Ground-state energy of a 3:2 mixture of parallel dipoles with Z = 3 and 4 in 2 dimensions

Classical parallel dipoles of the species P and Q, with moments Z = 3 and 4, fill a plane in the proportions 3:2. The pair energy is Z_i Z_j/r³. The dipoles are normal to the plane, and there is one per unit area on average. Bound E₀, the infimum of the energy per formula unit P₃Q₂ over all periodic arrangements, with any cell.

Bounds are rounded outwards (lower ones down, upper ones up). Gaps and other differences come from the printed bounds.

Write 1/r³ = (2/√π) ∫ √τ exp(−τr²) dτ. Each Gaussian is nonnegative and so is its transform, so it contributes at least the larger of 0 and ½[(289/5)π/τ − 59], from the mean density and ΣZ² = 59. They cross at τ = (289/295)π. Integrating gives Onsager's smearing bound, E₀ ≥ (4π/3) × 59 × (289/295)^(3/2) ≥ 239.6.

A crystal with the energy ε per particle at density 1 has ερ^(3/2) at density ρ. Coexisting crystals at equal pressure then have the mean energy ⟨ε^(2/5)⟩^(5/2), so the table gives ε^(2/5). It has the pure crystals and the best compounds tried (overall or for this composition), whose free parameters are tuned within a range.
formula | structure type | if unmixed | change | value, at most
P | triangular | – | – | 4.374208
Q | triangular | – | – | 5.506180
PQ₂ | centred honeycomb | 5.128856 | −0.00010 | 5.128752
PQ₂ | double rows (b/a = 5.09) | 5.128856 | 0.0010 | 5.129858
P₂Q | centred honeycomb | 4.751532 | −0.00070 | 4.750831
P₃Q | centred kagome | 4.657201 | 0.00074 | 4.657945
The lowest combination with the right composition is (1/2) Q + (3/2) P₂Q, with E ≤ 255.871. Here P₂Q is p6mm with a = 1.847, Q at (0, 0), P at (1/3, 2/3).

More generally, replace each pair energy by a smooth h_ij(r) that is no larger. If the matrix of Fourier transforms ĥ_ij(k) is positive semidefinite, the sum of h over all pairs and self-pairs is a sum of squares over k, so keeping k = 0 alone gives E₀ ≥ [Σ n_i n_j ĥ_ij(0)/5 − Σ n_i h_ii(0)]/2, where n = 3, 2. A semidefinite program takes h_ij as a Gaussian-smoothed pair energy plus a polynomial in r² times a Gaussian, and interval arithmetic verifies it. Its dual is the relaxed optimum, a set of neighbour shells (uncertified, and counted only above 0.02 neighbours) that no crystal need have. The table has the nearest shell of each kind of pair. Gaps are relative to the size of the upper bound.
method | P around P | Q around P | Q around Q | lower bound | gap | seconds (per Gaussian width)
Gaussians | – | – | – | 239.6 | 6.4% | –
degree 3 | 1.78 at 1.03 | 4.34 at 1.10 | – | 255.096 | 0.30% | 0.3
degree 7 | 2.19 at 1.03 | 3.63 at 1.08 | 0.89 at 1.14 | 255.608 | 0.10% | 0.4
degree 15 | 2.15 at 1.03 | 3.65 at 1.08 | 0.82 at 1.14 | 255.656 | 0.084% | 0.96
degree 25 | 2.16 at 1.03 | 3.64 at 1.08 | 0.83 at 1.14 | 255.657 | 0.084% | 2.2
So 255.657 ≤ E₀ ≤ 255.871. For comparison, Q has 6 Q around Q at 1.15; P₂Q has 3 P around P at 1.07, 3 Q around P at 1.07 and 6 Q around Q at 1.85.

Do the species mix? For one species with Z = 1 at density 1, the same method proves an energy ε of at least 4.4463725 per particle. By scaling, a fully separated state, whatever its crystals, has E ≥ 5[Σ n (Z²ε)^(2/5)/5]^(5/2) ≥ 255.954, and the pure crystals above give E ≤ 255.955. The combination above is lower, so mixing saves between 0.083 and 0.298 per formula unit.